Local-energy lower bounds in the M = 0⁺ sector of charges −2, −1, +2 with masses 4, 1, 6 in a plane

Particles 1, 2 and 3 have charges −2, −1, +2 and masses 4, 1, 6, and move in a continuous plane, with 1/r potentials. With ħ = 1,
H = p₁²/8 + p₂²/2 + p₃²/12 − 4/r₁ − 2/r₂ + 2/r₁₂,
where r₁ and r₂ are measured from particle 3 and p₃ = −p₁ − p₂.
The M = 0⁺ sector has angular momentum 0 and even parity under reflection. Its continuum starts at E∞ = −76.8, the 1s energy of the pair (1, 3), whose reduced mass is 2.4. Bound the bottom E₁ of its spectrum from below without knowing any higher level, with gaps relative to |E∞|.

Bounds are rounded outwards (lower ones down, upper ones up). Gaps come from the printed numbers, as does the final percentage, which is rounded up.

Barta's inequality. Take φ = exp(−S), which needn't be normalizable. Writing ψ = φf gives ⟨H⟩ = ∫ |φ|² Σᵢ|∇ᵢf|²/(2mᵢ) + ⟨Hφ/φ⟩, so E₁ is at least the infimum of the local energy Hφ/φ = V + Σᵢ(ΔᵢS − |∇ᵢS|²)/(2mᵢ). The poles of the potential V cancel if S's slope in each distance is exactly that pair's reduced mass times its attraction, divided by ½ (in a plane), here 2.4 × 4/0.5, (6/7) × 2/0.5 and −0.8 × 2/0.5. That gives S₀ = 19.2r₁ + (24/7)r₂ − 3.2r₁₂ and, with θᵢ the angle at particle i,
Hφ/φ = −3152/35 + 15.36 cos θ₁ + (384/35) cos θ₂ − (384/35) cos θ₃.
This is least on a straight line, since a stationary triangle would need all three cosines' coefficients to share a strict sign. With particle 1, 2 or 3 in the middle it is −18448/175, −96.64 or −9232/175, so E₁ ≥ −18448/175. Dropping the repulsion and p₃² gives −136, which is worse. From above, 111 Hylleraas terms reach only −76.79972, so the bound is E₁ ≤ E∞ ≤ −76.80000.

Cubic corrections. Take S = S₀ + P/(ℓ² + r₁² + r₂²) with ℓ = 0.1, where the cubic P leaves those slopes unchanged wherever two particles meet. Hφ/φ is concave in P, so the best P solves a convex problem. Its terms were dropped one at a time, always the one least missed on a sample of triangles. The table admits them in the reverse order, and gives the best bound so far:
term added | E₁ ≥ | gap/|E∞|
r₂(r₁² − r₁₂²) | −18448/175 | 0.37
r₁₂² | −98.7 | 0.29
r₁³ | −86.51 | 0.13
r₂³ | −86.18 | 0.12
[r₁r₂(r₁ + r₂ − r₁₂) + r₁₂(r₁² + r₂²)/2] | −84.3 | 0.098
r₁(r₂² − r₁₂²) | −83.93 | 0.093
r₁₂³ | −81.14 | 0.057
r₁² | −80.86 | 0.053
r₁₂(r₁² − r₂²) | −80.18 | 0.044
r₂² | −79.85 | 0.040
With all the terms, ℓ = 0.02 gives −85.24, ℓ = 0.06 gives −81.16, ℓ = 0.3 gives −81.42 and ℓ = 0.7 gives −86.74.

Certificates. Clearing denominators turns Hφ/φ − E into a polynomial of degree 11, and its Bernstein coefficients are checked to be nonnegative on boxes of size and shape that cover all triangles, however large. With P's coefficients rounded, which can cost a little,
P = 0.17r₁₂² − 3.2r₁³ − 1.4r₂(r₁² − r₁₂²) proves E₁ ≥ −87;
P = 0.184r₁² + 0.0789r₁₂² − 4.33r₁³ − 1.96r₂³ − 1.02r₁₂³ − 2.07r₁(r₂² − r₁₂²) − 2.33r₂(r₁² − r₁₂²) − 0.597r₁₂(r₁² − r₂²) + 2.76[r₁r₂(r₁ + r₂ − r₁₂) + r₁₂(r₁² + r₂²)/2] proves E₁ ≥ −80.22. On a few triangles, the local energy of S₀ compares as follows with that for the last P, whose three parts use the unrounded slopes:
r₁, r₂, r₁₂ | Hφ/φ for S₀ | S's three slopes | V | terms linear in S | quadratic term | Hφ/φ
0.03, 0.06, 0.06 | −79.4 | 19.3, 2.99, −1.44 | −133.3 | 147.6 | −80.7 | −66.4
0.03, 0.15, 0.12 | −105.4 | 19.2, 1.65, −0.0137 | −130.0 | 139.8 | −83.4 | −73.6
0.06, 0.03, 0.03 | −96.6 | 17.8, 3.40, −2.29 | −66.7 | 77.9 | −83.8 | −72.6
0.06, 0.09, 0.12 | −67.2 | 18.2, 2.94, −0.484 | −72.2 | 66.0 | −69.1 | −75.3
0.06, 0.3, 0.3 | −78.9 | 18.9, 1.10, 0.631 | −66.7 | 65.8 | −76.6 | −77.5
0.09, 0.12, 0.15 | −72.1 | 17.1, 2.72, −0.136 | −47.78 | 38.95 | −64.86 | −73.69
0.12, 0.15, 0.03 | −105.4 | 17.6, 2.56, −2.26 | 20.0 | 2.3 | −83.0 | −60.7
0.15, 0.06, 0.12 | −86.4 | 14.9, 4.17, −0.905 | −43.3 | 58.5 | −61.8 | −46.6

What holds the cubic bound down at ℓ = 0.1. The dual optimum (uncertified) is a distribution over the triangles where Hφ/φ is least. Each row merges nearby triangles and shows the heaviest:
weight | r₁, r₂, r₁₂
47% | 0.060, 0.165, 0.203
27% | infinitely large, as 1.00 : 0.84 : 0.16 (flat)
18% | ≈ 0, 0.154, 0.154 (flat)
5% | 0.0420, 0.0420, ≈ 0 (flat)
3% | 0.0596, ≈ 0, 0.0596 (flat)
< 1% | all others

Higher degrees. Take S = S₀ + P/(ℓ² + r₁² + r₂²)ⁿ, with P of degree 2n + 1 and ℓ from a coarse scan:
n | coefficients | ℓ | E₁ ≥ | gap/|E∞| | seconds
1 | 10 | 0.1 | −79.85 | 0.040 | 1
2 | 40 | 0.09 | −76.8502 | 6.5e-4 | 8
3 | 98 | 0.1 | −76.80256 | 3.3e-5 | 50
So −76.80256 ≤ E₁ ≤ −76.80000. That doesn't decide whether particle 2 binds, but any binding is under 0.0034% of |E∞|.